Enclosing the natural occupation numbers of 1,2,4-oxadiazole

1,2,4-Oxadiazole, C₂H₂N₂O, is the planar ring O–N–CH–N–CH, numbered 1 to 5 in that order. The ring atoms lie on a circle in the yz plane, with z pointing from its centre to O1 and numbers increasing from +z towards +y, and outside bonds are radial. It has O1–N2 = 1.37, N2–C3 = 1.31, C3–N4 = 1.37, N4–C5 = 1.29, C5–O1 = 1.34 and C–H = 1.09 Å. Ĥ is the Coulomb Hamiltonian of 6 π electrons (30 more are frozen) in 5 orbitals: π₁² π₂² π₃² of Hartree–Fock (RHF) in cc-pVDZ, and the 2 virtual π combinations closest to the STO-3G space. Its rounded integrals define a finite-basis problem, not the continuum one. Energies are in mEh, with totals counted from E(RHF) = −260.609 Eh. The Fock levels are π₁ −689 (51% on O1), π₂ −472 (39% on N4), π₃ −408 (44% on N2), π₄ 193 (35% on C5) and π₅ 303. Percentages are uncertified weights of orbitals on atoms and, below, of vectors in excitations i → a of the RHF determinant (only the largest are listed).

ψ is the lowest of 50 ¹A′ states (in Cs), and n₁ ≥ … ≥ n₅ are the eigenvalues of its spin-summed one-electron density matrix. Given sharp floors L under its energy and β under the next level, bound them from the energies E and occupations of trial states φ: the normalized Møller–Plesset wavefunctions through a given order. Bounds are rounded outwards. Widths are taken from the printed bounds; other table entries, intermediate steps and diagnostics use unrounded values.

As an exception, sums of occupations come from their rounded bounds. The margin (±) from Weyl's inequality is rounded up.

The second ¹A′ level (44% π₂ → π₄), rounded down, is β = 274. A verified Cholesky factorization of Ĥ − β plus a rank-one term proves that only ψ lies below it (this step needs the whole matrix, and is not timed below). A converged Temple bound gives L ≈ −55.7451. By Eckart, the angle between φ and ψ has sin²θ ≤ (E − L)/(β − L). Half of any orbital's occupation is a probability, sin²α, and no measurement separates two states by more than their angle, so α moves by at most θ. By min–max this holds for each n_k.

Order 2 lies 2.6150 above L, so θ ≤ arcsin √(2.6150/329.745) ≈ 0.08918. Its n₄ = 0.0521 has α = 0.1621, so ψ's lies between 2 sin²(0.1621 − θ) and 2 sin²(0.1621 + θ), in [0.010, 0.124]. Its n₃ = 1.9495 has α = 1.4112, so ψ's lies between 2 sin²(1.4112 − θ) and 2 sin²(1.4112 + θ), in [1.878, 1.991]. Weyl's inequality with the trace distance gives only n₄ = 0.0521 ± 0.179, which does not even prove it positive. The last column divides by the uncertified true n₄ = 0.0808.
φ | dimension | ms to find φ | E − L | θ ≤ | true θ (uncertified) | n₃ of φ | of ψ | n₄ of φ | of ψ | width/n₄
RHF | 1 | <0.1 | 55.7 | 0.424 | 0.26 | 2 | [1.661, 2] | 0 | [0, 0.339] | 4.2
order 1 | 28 | 0.2 | 10.8 | 0.183 | 0.13 | 1.9747 | [1.831, 2] | 0.0272 | [0, 0.174] | 2.2
order 2 | 50 | 0.2 | 2.61 | 0.0892 | 0.063 | 1.9495 | [1.878, 1.991] | 0.0521 | [0.010, 0.124] | 1.4
order 3 | 50 | 0.3 | 0.662 | 0.0449 | 0.032 | 1.9347 | [1.899, 1.963] | 0.0665 | [0.038, 0.103] | 0.80
order 4 | 50 | 0.3 | 0.167 | 0.0226 | 0.016 | 1.9271 | [1.909, 1.943] | 0.0740 | [0.057, 0.092] | 0.43
order 6 | 50 | 0.4 | 0.00968 | 0.00542 | 0.0037 | 1.9215 | [1.9172, 1.9257] | 0.0795 | [0.0752, 0.0838] | 0.11
order 8 | 50 | 0.4 | 0.000448 | 0.00117 | 0.00079 | 1.9203 | [1.9194, 1.9213] | 0.0806 | [0.0796, 0.0816] | 0.025

With order 8's θ ≤ 0.00117:
occupation | φ's natural orbital | in φ | α | in ψ
n₁ | 79% π₁ | 1.9924 | 1.5092 | [1.99212, 1.99270]
n₂ | 76% π₂ | 1.9528 | 1.4165 | [1.9520, 1.9535]
n₃ | 97% π₃ | 1.9203 | 1.3699 | [1.9194, 1.9213]
n₄ | 95% π₄ | 0.0806 | 0.2021 | [0.0796, 0.0816]
n₅ | 95% π₅ | 0.0539 | 0.1649 | [0.0531, 0.0547]

The weak occupations, from n₄ on, add up to [0.1327, 0.1363], while 6 less the others gives [0.1325, 0.1365]. Between 0.02 and 1.98, a common rule for choosing active orbitals, lie n₂ to n₅, and provably no others. Lowering L by 0.1 would widen n₄ to [0.067, 0.095], by 1 to [0.042, 0.130] and by 10 to [0.001, 0.268].